A sum of squares for the Ising model in a tilted field on an infinite comb

Each site has a spin ½ with Pauli matrices X, Y, Z, and a string is a product of these. H is the sum of h over all shifts of the site numbers by multiples of 2. Enclose the ground-state energy per cell, e₀, for
  (a) h = Z₁Z₂ + Z₁Z₃ − 3X₁ − 3X₂ − Z₁ − 2Z₂
  (b) h = −2Z₁Z₂ − 4Z₁Z₃ − 2X₁ − 4X₂ − Z₁ − Z₂
  (c) h = −3Z₁Z₂ − Z₁Z₃ − 2X₁ − X₂ − 2Z₁ − Z₂

Bounds are rounded outwards (lower ones down, upper ones up). Unless stated otherwise, percentages come from the rounded numbers as printed.

(a) Giving each term its own lowest eigenvalue, e₀ ≥ −11. The aim is to write the energy as a constant plus squares A†A, whose means cannot be negative. H is unchanged by shifts. Average the ground state over them, and write ≃ between operators that then have equal means. In A†A, two strings with real coefficients leave a cross term only if they commute, and a relative factor i reverses that. Take
  A₁ = 4 − 4X₁ − Z₁Z₅
    A₁² = 33 − 32X₁ − 8Z₁Z₅
  A₂ = 6 + Z₁Z₃ + 2Z₃Z₅ − 6X₃ − Z₃
    A₂² = 78 + 12Z₁Z₃ + 24Z₃Z₅ − 72X₃ − 12Z₃ + 4Z₁Z₅ − 2Z₁ − 4Z₅ ≃ 78 + 36Z₁Z₃ − 72X₁ − 18Z₁ + 4Z₁Z₅
  A₃ = 4 + Z₁Z₂ − 3X₂ − 2Z₂
    A₃² = 30 + 8Z₁Z₂ − 24X₂ − 16Z₂ − 4Z₁
Let W = A₁² + 2A₂² + 9A₃², and compare it with the energy term by term:
operator | coefficient in W | in 72h
Z₁Z₂ | 9·8 = 72 | 72
Z₁Z₃ | 2·36 = 72 | 72
X₁ | −32 + 2·(−72) = −176 | −216
X₂ | 9·(−24) = −216 | −216
Z₁ | 2·(−18) + 9·(−4) = −72 | −72
Z₂ | 9·(−16) = −144 | −144
Z₁Z₅ | −8 + 2·4 = 0 | 0
1 | 33 + 2·78 + 9·30 = 459 | 0
So 72h ≃ W − 459 − 40X₁. As ⟨W⟩ ≥ 0 and no string's mean exceeds 1 in size, e₀ ≥ (−459 − 40)/72 = −499/72 ≥ −6.9306.

For an upper bound, take the state (unnormalized, with Z = 1 on ↑), repeated every two sites:
  6|↑↑⟩ + 4|↑↓⟩ + 6|↓↑⟩ + 3|↓↓⟩ on sites 1 and 2, with ⟨X₁⟩ = 96/97, ⟨Z₁⟩ = 7/97, ⟨X₂⟩ = 84/97, ⟨Z₂⟩ = 47/97, ⟨Z₁Z₂⟩ = −7/97
A term's mean is the product of its parts' means in the blocks. This gives ⟨h⟩ = −7/97 + (7/97)·(7/97) − 3·(96/97) − 3·(84/97) − 7/97 − 2·(47/97) ≤ −6.6752.

Hence −6.9306 ≤ e₀ ≤ −6.6752, a gap of 3.8% of the trial energy's depth below the spectrum's mean (at 0). A ring of 12 sites gives −6.763 (uncertified). Of the unrounded lower bound's slack in that ring, in shares rounded to add up, the squares in turn hold 16%, 29%, 42%, and the leftover terms 13%.

(b) Term by term, e₀ ≥ −14. Average as before. Take
  A₁ = 4 − 5X₂ − 3iY₂
    A₁†A₁ = 50 − 40X₂ − 30Z₂
  A₂ = 3 − 5Z₁Z₂ + 4iZ₁Y₂
    A₂†A₂ = 50 − 30Z₁Z₂ − 40X₂
  A₃ = 4Z₃ − X₅ − 4Z₅ − 2iY₃ + iZ₁Y₃
    A₃†A₃ = 38 − 8Z₃X₅ − 32Z₃Z₅ − 16X₃ + 8Z₁X₃ − 4Z₁ ≃ 38 − 32Z₁Z₃ − 16X₁ − 4Z₁
Let W = 4A₁†A₁ + 8A₂†A₂ + 15A₃†A₃:
operator | in W | in 120h
Z₁Z₂ | 8·(−30) = −240 | −240
Z₁Z₃ | 15·(−32) = −480 | −480
X₁ | 15·(−16) = −240 | −240
X₂ | 4·(−40) + 8·(−40) = −480 | −480
Z₁ | 15·(−4) = −60 | −120
Z₂ | 4·(−30) = −120 | −120
1 | 4·50 + 8·50 + 15·38 = 1170 | 0
So 120h ≃ W − 1170 − 60Z₁. Thus e₀ ≥ (−1170 − 60)/120 = −41/4 = −10.25.

For an upper bound, take these blocks side by side, repeated every four sites:
  2|↑⟩ + |↓⟩ on site 2, with ⟨X₂⟩ = 4/5, ⟨Z₂⟩ = 3/5
  7|↑↑⟩ + |↑↓⟩ + |↓↑⟩ on sites 3 and 5, with ⟨X₃⟩ = ⟨X₅⟩ = 14/51, ⟨Z₃⟩ = ⟨Z₅⟩ = 49/51, ⟨Z₃Z₅⟩ = 47/51
  2|↑⟩ + |↓⟩ on site 4, with ⟨X₄⟩ = 4/5, ⟨Z₄⟩ = 3/5
The terms of h and of its shift by 2 give e₀ ≤ [−2·(49/51)·(3/5) − 4·(49/51)·(49/51) − 2·(14/51) − 4·(4/5) − 49/51 − 3/5 − 2·(49/51)·(3/5) − 4·(47/51) − 2·(14/51) − 4·(4/5) − 49/51 − 3/5]/2 ≤ −10.1520.

Hence −10.25 ≤ e₀ ≤ −10.1520, a gap of 0.97% of the trial energy's depth below the spectrum's mean (at 0). A ring of 12 sites gives −10.201. The squares hold 1%, 35%, 43%, and the leftover terms 21%.

(c) Term by term, e₀ ≥ −10. Average as before. Take
  A₁ = 10 − 9Z₁Z₂ − 3X₁ + 2iZ₁Y₂
    A₁†A₁ = 194 − 180Z₁Z₂ − 60X₁ − 36X₂ − 12Y₁Y₂
  A₂ = 10 − 3Z₁Z₃ − 3X₁ − 7Z₁
    A₂² = 167 − 60Z₁Z₃ − 60X₁ − 140Z₁ + 42Z₃ ≃ 167 − 60Z₁Z₃ − 60X₁ − 98Z₁
  A₃ = 2 − X₂ − 2Z₂ + iY₁ − iY₁Z₂
    A₃†A₃ = 11 − 4X₂ − 10Z₂ + 2Y₁Y₂
Let W = A₁†A₁ + A₂² + 6A₃†A₃:
operator | in W | in 60h
Z₁Z₂ | −180 | −180
Z₁Z₃ | −60 | −60
X₁ | −60 − 60 = −120 | −120
X₂ | −36 + 6·(−4) = −60 | −60
Z₁ | −98 | −120
Z₂ | 6·(−10) = −60 | −60
Y₁Y₂ | −12 + 6·2 = 0 | 0
1 | 194 + 167 + 6·11 = 427 | 0
So 60h ≃ W − 427 − 22Z₁. Thus e₀ ≥ (−427 − 22)/60 = −449/60 ≥ −7.4834.

For an upper bound, take these blocks side by side, repeated every two sites:
  7|↑⟩ + |↓⟩ on site 1, with ⟨X₁⟩ = 7/25, ⟨Z₁⟩ = 24/25
  7|↑⟩ + |↓⟩ on site 2, with ⟨X₂⟩ = 7/25, ⟨Z₂⟩ = 24/25
This gives ⟨h⟩ = −3·(24/25)·(24/25) − (24/25)·(24/25) − 2·(7/25) − 7/25 − 2·(24/25) − 24/25 = −7.4064.

Hence −7.4834 ≤ e₀ ≤ −7.4064, a gap of 1.0% of the trial energy's depth below the spectrum's mean (at 0). A ring of 12 sites gives −7.413. The squares hold 21%, 24%, 33%, and the leftover terms 22%.